The lowest band of a two-dimensional electron in a reversing magnetic field

H = −∂²/∂x² + (−i∂/∂y − A(x))² + V(x) acts in the continuum plane. The field B = A′ is 1 for x < 0, −2 for 0 < x < 1 and 1 for x > 1, and A(0) = 0. V is 0.5 for 0 < x < 1, and otherwise 0. Enclose E, the bottom of the spectrum.

Bounds are rounded outwards (lower ones down, upper ones up), and the least values of G and the parabolas' minima are rounded down. Gaps come from the printed numbers.

Here A = x, −2x and x − 3 in turn. For ψ = e^(iky)f(x), the potential for f is (A − k)² + V, with lowest level E(k). The commutator of the two velocities gives H ≥ −B + V ≥ −1. Keeping some kinetic energy, H ≥ −0.84∂²/∂x² + 0.4B + V, a potential with steps 0.4, −0.3 and 0.4 whose spectrum starts above 0.285.

From above, take f = 12 + x − x² on −3 < x < 4, and 0 elsewhere.
x | ∫f² | ∫f′² | ∫Af² | ∫A²f²
−3 to 0 | 2061/10 | 57 | −3699/20 | 8667/35
0 to 1 | 4441/30 | 1/3 | −4441/30 | 20668/105
1 to 4 | 2061/10 | 57 | −909/4 | 11628/35
The best k is ⟨A⟩ ≈ −1.0000, with energy 0.2041 + 1.3864 − 1.0000 + 0.1321 (the last from V), so E ≤ 0.723.

At k = −1, for any continuous F, expanding ∫(f′ + Ff)² ≥ 0 bounds E(k) by the least of G = F′ − F² + (A + 1)² + V.
x | F | G | least
below −2 | 0.6 + 0.9x | 1.54 + 0.92x + 0.19x² | 0.426
−2 to −1.5 | 0.56 + 0.88x | 1.5664 + 1.0144x + 0.2256x² | 0.440
−1.5 to −1 | 0.38 + 0.76x | 1.6156 + 1.4224x + 0.4224x² | 0.432
−1 to −0.5 | 0.18 + 0.56x | 1.5276 + 1.7984x + 0.6864x² | 0.415
−0.5 to 0 | 0.2x | 1.2 + 2x + 0.96x² | 0.440
0 to 0.5 | −0.08x | 1.42 − 4x + 3.9936x² | 0.418
0.5 to 1 | −0.08x | 1.42 − 4x + 3.9936x² | 0.418
1 to 1.5 | −0.24 + 0.16x | 4.1024 − 3.9232x + 0.9744x² | 0.410
1.5 to 2 | −0.72 + 0.48x | 3.9616 − 3.3088x + 0.7696x² | 0.422
2 to 2.5 | −0.8 + 0.52x | 3.88 − 3.168x + 0.7296x² | 0.441
2.5 to 3 | −0.6 + 0.44x | 4.08 − 3.472x + 0.8064x² | 0.440
above 3 | −2.28 + x | −0.1984 + 0.56x | 1.481
So E(−1) ≥ 0.410, against an uncertified estimate of 0.668.

Outside −4.5 ≤ k ≤ 2.5, |A − k| ≥ 2.5 for 0 ≤ x ≤ 1. Any zero of A − k then has 2.5 magnetic lengths of uniform field on each side. Cut out with Neumann ends, that oscillator starts above 0.98|B|, and the potential is higher everywhere else, so E(k) ≥ 0.98. In between, E(k) − k² is a minimum of functions linear in k, so it's concave and lies above its chords. Fine step potentials bound E(k) at each node:
k | E(k) ≥ | parabola below E back to the last node (rounded) | its minimum
−4.5 | 0.999 | – | –
−3.6 | 0.999 | k² + 8.1000k + 17.1990 | 0.796 at −4.05
−2.7 | 0.999 | k² + 6.3000k + 10.7190 | 0.796 at −3.15
−1.8 | 0.939 | k² + 4.4333k + 5.6790 | 0.765 at −2.22
−1.2 | 0.690 | k² + 2.5850k + 2.3520 | 0.681 at −1.29
−1 | 0.667 | k² + 2.0850k + 1.7520 | 0.665 at −1.04
−0.8 | 0.690 | k² + 1.9150k + 1.5820 | 0.665 at −0.96
−0.2 | 0.939 | k² + 1.4150k + 1.1820 | 0.681 at −0.71
0.7 | 0.999 | k² − 0.4333k + 0.8123 | 0.765 at 0.22
1.6 | 0.999 | k² − 2.3000k + 2.1190 | 0.796 at 1.15
2.5 | 0.999 | k² − 4.1000k + 4.9990 | 0.796 at 2.05
The weakest stretch, −1.2 to −1, gives E ≥ 0.665.

Finite elements at k = −1 give E ≤ 0.667717. Adding nodes where the bound is weakest, with each E(k) bounded to five places:
nodes | weakest k | lower | gap/max abs(B) | seconds
2 | −1.00 | −12 | 6.3 | 1
4 | 0.70 | −2.3 | 1.5 | 1
7 | −3.60 | 0.18 | 0.24 | 2
11 | −1.04 | 0.6657 | 0.0010 | 3
15 | −1.00 | 0.667626 | 4.6e-5 | 4
With 15 nodes, the parabolas stay above the unrounded upper bound outside [−1.04, −0.96], so any minimizing k lies there.

At k = −1, ⟨x⟩ ≈ 0.50, ⟨(A − k)²⟩ ≈ 0.360 and E″ ≈ 1.1, and the regions hold 0.3904, 0.2192 and 0.3904 of the state (uncertified). The band dips at least 0.332 below the bulk Landau level 1.